Exact dimer ground states of a spin-½ chain with two dimers per cell

Each cell n ∈ ℤ has spins aₙ, bₙ, cₙ and dₙ of length ½ (ħ = 1), in that order. With Tₙ = aₙ + bₙ and Uₙ = cₙ + dₙ,

H = D + λV, D = Σₙ [0.5 Tₙ² + 0.5 Uₙ²], V = Σₙ [dₙ·Tₙ₊₁ + bₙ₊₁·Tₙ + bₙ·Uₙ − bₙ₊₁·Uₙ].

Singlets on these dimers have energy 0. Bracket the range −λ₋ ≤ λ ≤ λ₊ in which no state is lower.

Bounds are rounded outwards (lower ones down, upper ones up), but values after ≈ are rounded to the nearest. Percentages come from the printed bounds.

If C is a spin, or a sum of spins, outside a dimer of total spin T, and has length at most ℓ, then −r T²/2 ≤ C·T ≤ ℓ T²/2, with r = 1 for ℓ = ½ and ℓ + 1 otherwise, the triplet being the worst case. H ≥ 0 as long as each dimer's term in D pays for its terms in λV.

For λ > 0, the terms of V, grouped by dimer, obey (dₙ₋₁ + bₙ₊₁)·Tₙ ≥ −2 Tₙ²/2 and bₙ·Uₙ − bₙ₊₁·Uₙ ≥ −(1 + 1/2) Uₙ²/2, so λ₊ ≥ 1/2. H is also the sum of the translates of

0.4 T₂² + 0.1 T₃² + 0.5 U₂² + λ[0.2 d₁·T₂ + 0.8 d₂·T₃ + b₃·T₂ + b₂·U₂ − b₃·U₂],

which on d₁…b₃ first turns negative at |λ| = 0.6434 for total spin ½, 0.6920 for 3/2 and 1.4370 for 5/2 (and no sooner for any other), so λ₊ ≥ 0.643.

Any state with ⟨λV⟩ < 0 wins once |λ| > ⟨D⟩/|⟨V⟩|. Trial states that gained little or nothing are left out. As a product state that repeats every two cells, couple c₁ + b₂ (spin 1) with b₁ to total spin ½, pointing down, so that, for example, ⟨b₁·c₁⟩ = −1/2, ⟨cᶻ₁⟩ = −1/3 and ⟨bᶻ₁⟩ = 1/6; likewise c₂ + a₃ with d₂, pointing up; couple d₁ with a₂ to a singlet, so that ⟨d₁·a₂⟩ = −3/4. Per cell this has ⟨D⟩ = 23/18 and ⟨V⟩ = −25/18, so λ₊ ≤ 23/25 ≈ 0.9200. The best state of a finite run, with singlets elsewhere, gives λ₊ ≤ 0.9078 on a₁…b₂ (total spin 0), 0.8120 on c₁…b₃ (0), 0.7954 on a₁…b₃ (0) and 0.7776 on c₁…b₄ (0). Matrix-product states of bond dimension χ give λ₊ ≤ 1.2135/1.6120 ≤ 0.7528 (χ = 8), 1.1261/1.5142 ≤ 0.7437 (χ = 16) and 1.1018/1.4862 ≤ 0.7414 (χ = 32). Sharing each term among its copies in a cluster, equally or optimally, gives these lower bounds on λ₊:

best cluster tried of each length | equal shares | optimized | short of 0.7414 by | time
a₁…b₂ | 0.603 | 0.626 | 16% | 0.03 s
d₁…b₃ | 0.506 | 0.643 | 13% | 0.04 s
c₁…b₃ | 0.522 | 0.647 | 13% | 0.06 s
b₁…b₃ | 0.597 | 0.657 | 11% | 0.1 s
a₁…b₃ | 0.637 | 0.691 | 6.8% | 0.2 s
a₁…c₃ | 0.637 | 0.691 | 6.8% | 0.6 s
c₁…b₄ | 0.606 | 0.697 | 6.0% | 4 s

So 0.697 ≤ λ₊ ≤ 0.7414. The lower bound comes from the row c₁…b₄, and the upper from the state with χ = 32, by separate certificates that are not printed.

For λ < 0, the terms of −V, grouped by dimer, obey −(dₙ₋₁ + bₙ₊₁)·Tₙ ≥ −Tₙ²/2 and bₙ₊₁·Uₙ − bₙ·Uₙ ≥ −(1 + 1/2) Uₙ²/2, so λ₋ ≥ 2/3. H is also the sum of the translates of

0.2 T₁² + 0.3 T₂² + 0.5 U₁² + λ[d₁·T₂ + b₂·T₁ + b₁·U₁ − b₂·U₁],

which on a₁…b₂ first turns negative at |λ| = 1.8830 for total spin 0, 0.9016 for 1, 1.0443 for 2 and 2.0000 for 3, so λ₋ ≥ 0.901.

As a product state that repeats every cell, couple d₁ + b₂ (spin 1) with c₁ to total spin ½, pointing up, so that, for example, ⟨c₁·d₁⟩ = −1/2, ⟨dᶻ₁⟩ = 1/3 and ⟨cᶻ₁⟩ = −1/6; point a₁ up. Per cell this has ⟨D⟩ = 7/6 and ⟨V⟩ = 1, so λ₋ ≤ 7/6 ≈ 1.1667. Finite runs give λ₋ ≤ 1.0975 on c₁…b₃ (total spin 1), 1.0397 on a₁…b₃ (1) and 1.0188 on c₁…b₄ (1). Matrix-product states give λ₋ ≤ 0.81107/0.82442 ≤ 0.9839 (χ = 8), 0.66570/0.68319 ≤ 0.9744 (χ = 16) and 0.65655/0.67483 ≤ 0.973 (χ = 32). Clusters give these lower bounds on λ₋:

best cluster tried of each length | equal shares | optimized | short of 0.973 by | time
a₁…b₂ | 0.876 | 0.901 | 7.4% | 0.03 s
d₁…b₃ | 0.826 | 0.904 | 7.1% | 0.04 s
c₁…b₃ | 0.835 | 0.925 | 4.9% | 0.06 s
b₁…b₃ | 0.802 | 0.928 | 4.6% | 0.1 s
a₁…b₃ | 0.823 | 0.940 | 3.4% | 0.3 s
d₁…b₄ | 0.882 | 0.941 | 3.3% | 1 s
c₁…b₄ | 0.871 | 0.948 | 2.6% | 5 s

So 0.948 ≤ λ₋ ≤ 0.973. The lower bound comes from the row c₁…b₄, and the upper from the state with χ = 32, by separate certificates that are not printed.